Four neutrons in the 0i13/2 shell with pairing and a quadrupole force: bounds on the lowest I = 8 level

Four neutrons occupy one j = 13/2 orbit, a finite basis of 14 states, as in the simplest model of ¹⁸⁶Pb on a ¹⁸²Pb core. In MeV,
H = −2 n₀ − 0.82 n₂ − 0.44 n₄ + 0.02 n₆ + 0.41 n₈ + 0.48 n₁₀ − 0.05 n₁₂,
where n_J counts the pairs of angular momentum J = 0, 2, …, 12. The pair energies are those of a quadrupole–quadrupole attraction, rounded, with a further 1 MeV of attraction for J = 0. Bound E, the lowest of the six levels with total spin I = 8.

Bounds are rounded outwards (lower ones down, upper ones up), and the certificate's collected terms down. Gaps and percentages come from the printed numbers.

⟨H⟩ depends only on the mean n_J ≥ 0, so minimizing it under any conditions that every state obeys bounds E from below. There are 4·3/2 = 6 pairs, so E ≥ 6·(−2) = −12. Written as a sum over pairs, I² fixes X = 6 n₂ + 20 n₄ + 42 n₆ + 72 n₈ + 110 n₁₀ + 156 n₁₂ at I(I + 1) + 4·2·j(j + 1) = 72 + 390 = 462. These sum rules give −6.23, at n₀ = 79/26 and n₁₂ = 77/26.

The square of the rank-k multipole operator (k = 2, …, 13) can't be negative. Recoupled into pairs, it is G_k = 4 + 2 Σ R_k(J) n_J ≥ 0, with R_k(J) = −14{13/2 13/2 J; 13/2 13/2 k} (a 6j symbol). With v particles unpaired (the seniority), the quasi-spin Casimir gives n₀ = (4 − v)(12 − v)/28. The levels divide into 1 with v = 2 and 5 with v = 4, so n₀ ≤ 5/7.

Of these 13 inequalities the minimum violates seven. Each step imposes the violated one that raises the bound most. Only the closest runners-up are named, and bounds come from the unrounded minima.
1. Imposing n₀ ≤ 5/7 gives E ≥ −3.56, at n₀ = 5/7, n₂ ≈ 2.42 and n₁₂ ≈ 2.87. In its place, G₃ (which was −4.2) would give −3.70, G₅ (which was −4.4) would give −4.09 and G₁₃ (which was −2.1) would give −4.10.
2. G₃ = 4 − (48620 n₀ + 31603 n₂ + 2105 n₄ − 19994 n₆ − 16654 n₈ + 10725 n₁₀ + 17303 n₁₂)/24310 is −2.6 there. Imposing G₃ ≥ 0 gives E ≥ −2.86, at n₀ = 5/7, n₂ ≈ 0.372, n₄ ≈ 2.26 and n₁₂ ≈ 2.66. In its place, G₁₃ (which was −0.57) would give −3.31 and G₅ (which was −0.75) would give −3.39.
Now all 13 hold. For a certificate, subtract the conditions with rounded multipliers, collect terms, and give all 6 pairs the lowest coefficient:
H ≥ H − 0.969 (5/7 − n₀) − 0.266 G₃ − 0.00409 (X − 462)
≥ 0.133 − 0.499 n₀ − 0.499 n₂ − 0.499 n₄ − 0.371 n₆ − 0.067 n₈ + 0.147 n₁₀ − 0.499 n₁₂
≥ 0.133 − 6·0.499 ≥ −2.87. The unrounded certificate, which isn't printed, proves the stronger −2.86.
Leaving out one group at a time, the linear program falls to −3.56 without the odd-rank G_k and to −3.44 without seniority, and can spare the even-rank G_k.

Trial states in this sector bound E from above. The one of seniority 2, with n_J ≈ 0.71, 0.17, 0.61, 0.68, 1.67, 0.78, 1.37, gives E ≤ −0.83. One of greatest G₂, with n_J ≈ 0.18, 0.63, 1.41, 0.68, 0.77, 0.37, 1.96, gives E ≤ −1.09. The best I = 8 vector in 32 determinants (10 ms), with n_J ≈ 0.49, 0.16, 1.38, 0.78, 1.01, 0.27, 1.91, gives E ≤ −1.24. The best vector's excess of 1.63 MeV over −2.87 comes from the certificate's terms (multiplier times value in the unrounded state), led by 0.266·2.55 for G₃ (42%), 0.432·1.01 for n₈ (27%), 0.969·0.229 for (5/7 − n₀) (14%), 0.646·0.272 for n₁₀ (11%) and 0.128·0.782 for n₆ (6%).

For O of the form a†a†a† (T1) or a†a†a (T2), the three-body terms of O†O + OO† ≥ 0 cancel, which leaves 34 matrix conditions on the n_J, of size ≤ 7. Step 2 violates ten, above all T2 at rank 7/2. That one implies −81 n₀ − 11 n₂ + 10 n₄ + 164 n₆ + 74 n₈ + 22 n₁₀ − 17 n₁₂ ≥ 0, where step 2 has −85, and this cut alone gives −2.79. With all 34, a minimum (uncertified) has n_J ≈ 0.71, 0.29, 1.76, 0.62, 0.00, 0.20, 2.42.
conditions | E ≥ | gap | time
sum rules | −6.23 | 304% | <1 ms
linear program | −2.86 | 99% | <1 ms
+ T1 | −2.86 | 99% | 20 ms
+ T2 | −2.46 | 74% | 50 ms
Gaps to the upper bound are shares of the 1.64 MeV of binding below 0.40, the mean energy of all states. So −2.46 ≤ E ≤ −1.24 MeV, with the lower bound from the T2 row, whose own certificate isn't printed.

Nearby spins have these numbers of levels, two lower bounds and upper bound.
I | levels | linear program | + T1, T2 | E ≤
4 | 5 | −3.08 | −2.79 | −1.76
5 | 3 | −2.34 | −2.01 | −0.32
6 | 5 | −2.99 | −2.67 | −1.46
7 | 3 | −2.24 | −1.86 | −0.16
8 | 6 | −2.86 | −2.46 | −1.24
9 | 3 | −2.10 | −1.62 | −0.18
10 | 5 | −2.71 | −2.19 | −1.34
11 | 3 | −1.93 | −1.32 | −0.72
A further trial vector, of unrestricted spin, puts the ground state at or below −3.43. Run on all 19 possible spins, listed or not, the linear program proves that it has I = 0, the least bound among the rest being −3.13 at I = 2.